Heat-bath dynamics of an Ising chain with second-neighbour coupling

Each site of an infinite chain has a spin + or −. A configuration's weight has a factor 3/2 for each pair of equal neighbours, 1/3 for each equal pair at distance 2 and 2 for each + spin. At rate 1 each site is redrawn given all the others. Bound the generator's gap Δ in equilibrium.

All bounds are rounded outwards (lower ones down, upper ones up), and net rates are rounded down. The percentage width comes from the printed bounds, as does the percentage after “at least”, which is rounded down.

Minus the generator is H = Σhᵢ, with projectors hᵢ = 1 − (conditional average over site i). In each context, with a dot for that site, the odds of +:− are
1:2 in ++·++
9:2 in ++·+− −+·++
2:9 in ++·−+ +−·++
2:1 in ++·−− +−·+− −+·−+ −−·++
8:81 in +−·−+
8:9 in +−·−− −−·−+
81:2 in −+·+−
18:1 in −+·−− −−·+−
8:1 in −−·−−

Path coupling gives Δ ≥ κ if a one-site difference between two copies always heals faster, by κ, than it spreads. It spreads to a neighbour at the difference of that neighbour's two flip rates. The worst contexts, one for each net rate:
context | healing rate | spreading rates at offsets −2,−1,1,2 | net
++−+·+−−+ | 1 | 16/33, 90/979, 10/51, 16/33 | −0.258
++++·++++ | 1 | 16/33, 5/33, 5/33, 16/33 | −3/11
++−+·−−−− | 1 | 16/33, 10/51, 10/51, 64/153 | −0.296
++++·+−−+ | 1 | 16/33, 5/33, 10/51, 16/33 | −178/561
++−−·−−++ | 1 | 16/33, 10/51, 10/51, 16/33 | −203/561
So it fails.

H² is H plus anticommutators, and only nearby ones can be negative. They obey {hᵢ,hⱼ} ≥ −c(hᵢ + hⱼ), with c the largest canonical correlation below 1 between the two sites, given the rest. The leading cases at each distance, one for each nonzero value:
context | joint weights | c²
++··++ | [[1,2], [2,9]] | 5²/(3·11·3·11) = 25/1089
++··−+ | [[36,162], [8,81]] | 1620²/(198·89·44·243) = 150/10769
++··−− | [[36,18], [8,9]] | 180²/(54·17·44·27) = 50/1683
+−··−+ | [[16,8], [8,9]] | 80²/(24·17·24·17) = 100/2601
+−··−− | [[144,8], [72,9]] | 720²/(152·81·216·17) = 100/8721
−+··−− | [[324,162], [8,9]] | 1620²/(486·17·332·171) = 150/26809
−−··−− | [[144,8], [8,1]] | 80²/(152·9·152·9) = 100/29241
++·+·++ | [[9,18], [18,4]] | 288²/(27·22·27·22) = 256/1089
++·+·−− | [[18,9], [36,2]] | 288²/(27·38·54·11) = 256/1881
++·−·−+ | [[16,162], [72,81]] | 10368²/(178·153·88·243) = 3072/16643
++·−·−− | [[16,18], [72,9]] | 1152²/(34·81·88·27) = 1024/5049
+−·−·−+ | [[64,648], [648,729]] | 373248²/(712·1377·712·1377) = 331776/2289169
+−·−·−− | [[64,72], [648,81]] | 41472²/(136·729·712·153) = 4096/25721
−−·−·−− | [[64,72], [72,9]] | 4608²/(136·81·136·81) = 4096/23409
So c ≤ 10/51 and 16/33 at distances 1 and 2: H² ≥ (1 − 2Σc)H has coefficient −0.362 and fails.

The transfer matrix on ++, +−, −+, −− is [[6,6,0,0], [0,0,4,9], [18,2,0,0], [0,0,12,3]]/6. From 18x⁴ − 27x³ + 5x² − 48x − 128 = 0 its top eigenvalue is 2.381, with left vector (1, 0.4845, 0.4603, 0.3864) and right (1, 1.381, 1.453, 1.546). Unrounded, these give P(+++) = 0.14311, P(++−) = 0.19760, P(+−+) = 0.06718, P(+−−) = 0.16073, P(−++) = 0.19760, P(−+−) = 0.03032, P(−−+) = 0.16073, P(−−−) = 0.04273.

Upper bounds. A test function Σₓe^(ikx)uₓ gives Δ ≤ f/S, its Dirichlet form over its variance, per site. Below, [w] is 1 where the string w occurs and 0 elsewhere. For u = spin at k = π/2, f sums probability × rate × |change|² over one direction of each move that contributes: ++(−→+)++ 0.0505 × 1/3 × 4; ++(−→+)+− 0.00775 × 9/11 × 4; ++(−→+)−+ 0.110 × 2/11 × 4; ++(−→+)−− 0.0293 × 2/3 × 4; −+(−→+)++ 0.00775 × 9/11 × 4; −+(−→+)+− 0.00119 × 81/83 × 4; −+(−→+)−+ 0.0169 × 2/3 × 4; −+(−→+)−− 0.00449 × 18/19 × 4; +−(−→+)++ 0.110 × 2/11 × 4; +−(−→+)+− 0.0169 × 2/3 × 4; +−(−→+)−+ 0.0267 × 8/89 × 4; +−(−→+)−− 0.00709 × 8/17 × 4; −−(−→+)++ 0.0293 × 2/3 × 4; −−(−→+)+− 0.00449 × 18/19 × 4; −−(−→+)−+ 0.00709 × 8/17 × 4; −−(−→+)−− 0.00188 × 8/9 × 4. S is the Fourier sum of the covariances at all distances, and both come from unrounded values. The best few distinct bounds from each length of string, with k the best multiple of π/2 or π/3 for each u:
u | mean | covariance at distance 0, 1, … | k | S | f | Δ ≤
spin | 0.137 | 0.981, 0.0695, −0.452 | π/2 | 2.60 | 0.606 | 0.234
[++] | 0.341 | 0.225, 0.0270, −0.0560 | π/2 | 0.4366 | 0.1714 | 0.393
[+−] | 0.228 | 0.176, −0.0519, −0.0430 | π/2 | 0.3663 | 0.1515 | 0.414
[++−] | 0.198 | 0.159, −0.0390, −0.0390 | π/2 | 0.3326 | 0.1534 | 0.462
[+−−] | 0.161 | 0.135, −0.0258, −0.0258 | π/2 | 0.2562 | 0.1275 | 0.498
[++−−] | 0.139 | 0.120, −0.0194, −0.0194, −0.0194 | π/2 | 0.2185 | 0.1116 | 0.511
Optimizing u on 3, 4, 5, 7, 9 sites (4, 8, 16, 64, 256 parameters, 0.9 s) gives Δ ≤ 0.2240, 0.2238, 0.2221, 0.2220, 0.2220 at k = 23π/48.

Lower bounds. Let εₘ be the least nonzero level of m consecutive terms with the worst fixed boundary. Terms more than 2 apart commute, so their products are ≥ 0, and ‖h‖ ≤ 1. Squaring the block and adding its translates, as Knabe did, then gives Δ ≥ (mεₘ − 2²)/(m − 2), which no length below makes positive. A semidefinite program also finds a γ for which H² − γH splits into positive m-term pieces and positive distant products, so Δ ≥ γ.
m | largest matrix | εₘ ≥ | that boundary | unknowns in the program | γ | seconds
3 | 8 | 17/33 | ++…++ | 96 | 0.183 | 0.06
4 | 16 | 0.4421 | ++…++ | 448 | 0.194 | 0.2
5 | 32 | 0.3925 | ++…++ | 1920 | 0.209 | 2
6 | 64 | 0.3616 | ++…++ | 7936 | 0.2168 | 97
7 | 128 | 0.3408 | ++…++ | – | not run | 0.1
8 | 256 | 0.3162 | ++…++ | – | not run | 0.6

So 0.2168 ≤ Δ ≤ 0.2220, a width of 2.3% of the upper bound. The level ε₈ exceeds Δ by at least 42%.